Ground-state bootstrap of two coupled Kerr oscillators with one- and two-photon driving

Bosonic modes a and b have, with no cut-off on the number of quanta,
  H = a†²a² + (a†² + a²) + 2b†²b² − 3b†b + 3(b† + b) + 0.25(a†b† + ab) + 0.5(a†²b² + b†²a²).
Bound its lowest eigenvalue E₀ on both sides.

Bounds, including derived ones, are rounded outwards (lower ones down, upper ones up). Widths and growth factors come from the printed numbers.

Means are taken in a ground state, averaged over complex conjugation, so they are real. The equations of motion are
  [a, H] = 2a†a² + a†b² + 2a† + 0.25b†
  [b, H] = b†a² + 4b†b² + 0.25a† − 3b + 3
Stationarity, ⟨[O, H]⟩ = 0, gives
  O = a: 2⟨a†a²⟩ + ⟨b†²a⟩ + 2⟨a⟩ + 0.25⟨b⟩ = 0
  O = b: ⟨b†a²⟩ + 4⟨b†b²⟩ + 0.25⟨a⟩ − 3⟨b⟩ + 3 = 0
  O = a²: 4⟨a†a³⟩ + 2⟨a†ab²⟩ + 2⟨a²⟩ + 4⟨a†a⟩ + 0.5⟨b†a⟩ + ⟨b²⟩ + 2 = 0
  O = a†b: −⟨a†b†a²⟩ + 3⟨b†²ab⟩ + 0.25⟨a²⟩ − 2⟨ab⟩ − 3⟨b†a⟩ − 0.25⟨b²⟩ + 3⟨a⟩ = 0
  O = ab: ⟨b†a³⟩ + 2⟨a†a²b⟩ + 4⟨b†ab²⟩ + ⟨b†³a⟩ + 0.25⟨a†a⟩ − 3⟨ab⟩ + 2⟨b†a⟩ + 0.25⟨b†b⟩ + 3⟨a⟩ + 0.25 = 0
No operator lowers the ground energy, so ⟨O†[H, O]⟩ ≥ 0:
  O = a: −2⟨a†²a²⟩ − ⟨b†²a²⟩ − 2⟨a²⟩ − 0.25⟨ab⟩ ≥ 0
  O = a†: 2⟨a†²a²⟩ + ⟨b†²a²⟩ + 2⟨a²⟩ + 4⟨a†a⟩ + 0.25⟨ab⟩ ≥ 0
  O = b: −⟨b†²a²⟩ − 4⟨b†²b²⟩ − 0.25⟨ab⟩ + 3⟨b†b⟩ − 3⟨b⟩ ≥ 0
  O = b†: ⟨b†²a²⟩ + 4⟨b†²b²⟩ + 0.25⟨ab⟩ + 5⟨b†b⟩ + 3⟨b⟩ − 3 ≥ 0
  O = a†a: −2⟨b†²a²⟩ − 4⟨a²⟩ − 0.25⟨ab⟩ ≥ 0
  O = a†b: −⟨a†b†²a³⟩ + 2⟨a†²b†a²b⟩ + ⟨b†³a²b⟩ − 4⟨a†b†²ab²⟩ − 0.25⟨a†a²b⟩ + 2⟨b†a²b⟩ − ⟨b†²a²⟩ + 7⟨a†b†ab⟩ + 0.25⟨b†ab²⟩ − 4⟨b†²b²⟩ − 3⟨a†ab⟩ − 0.5⟨ab⟩ + 3⟨b†b⟩ − 3⟨b⟩ ≥ 0

By themselves, squares O†O with O above degree 2 add nothing, since their leading terms can't cancel. They count in the rows that impose both ⟨O†O⟩ ≥ 0 and ⟨O†[H, O]⟩ ≥ 0. The table has the least and greatest ⟨H⟩ that the constraints allow, for all O up to a degree, from exactly checked semidefinite duals. The width between them is relative to 0.889, the best upper bound's gain over the best coherent state, whose energy is about −10.655.

constraints | free moments | lower | upper | width | seconds
squares only | 37 | −11.641 | none | — | 0.05
both, degree 2 | 56 | −11.641 | −4.179 | 8.4 | 0.2
both, degree 3 | 129 | −11.5525 | −11.447 | 0.12 | 2
both, degree 4 | 241 | −11.5437021 | −11.518 | 0.029 | 25

A trial state with 30 oscillator states a mode gives E₀ ≤ −11.5436968. With constraints left out at degree 3, each bound's distance from the opposite end of the best interval, [−11.5437021, −11.5436968], grows by the factor in brackets:

restriction | lower | upper
O above degree 2 only annihilates | −11.627 (×9.5) | −10.271 (×13)
O above degree 2 has at most one creation operator | −11.583 (×4.5) | −11.170 (×3.9)
no O above degree 2 mixes modes | −11.584 (×4.6) | −10.396 (×12)
⟨O†[H, O]⟩ ≥ 0 only to degree 2, stationarity kept | −11.555 (×1.3) | −11.288 (×2.6)
⟨O†O⟩ only to degree 2 | −11.627 (×9.5) | −9.748 (×19)

With ⟨H⟩ at most the trial state's energy, the constraints bound other means, beside uncertified values.

mean of | certified at degree 3 | an optimum with squares only
a†a | [1.774, 1.871] | 1.74
b†b | [1.9976, 2.0048] | 2.02
a†²a² | [3.135, 3.231] | 3.24
a† + a | [0.266, 0.311] | 0.45
a†² + a² | [−3.533, −3.478] | −3.50
a†b + b†a | [−0.098, −0.036] | −0.25
a†b† + ab | [−0.759, −0.696] | −1.01
a†b†ab | [3.41, 3.61] | 3.43

The best coherent state, rounded to a = 0.1 + 1.4i and b = −1.3 + 0.1i, gives E₀ ≤ −10.622. The ratio ⟨a†²a²⟩/⟨a†a⟩² is in [0.89, 1.03], which doesn't decide between bunching and antibunching.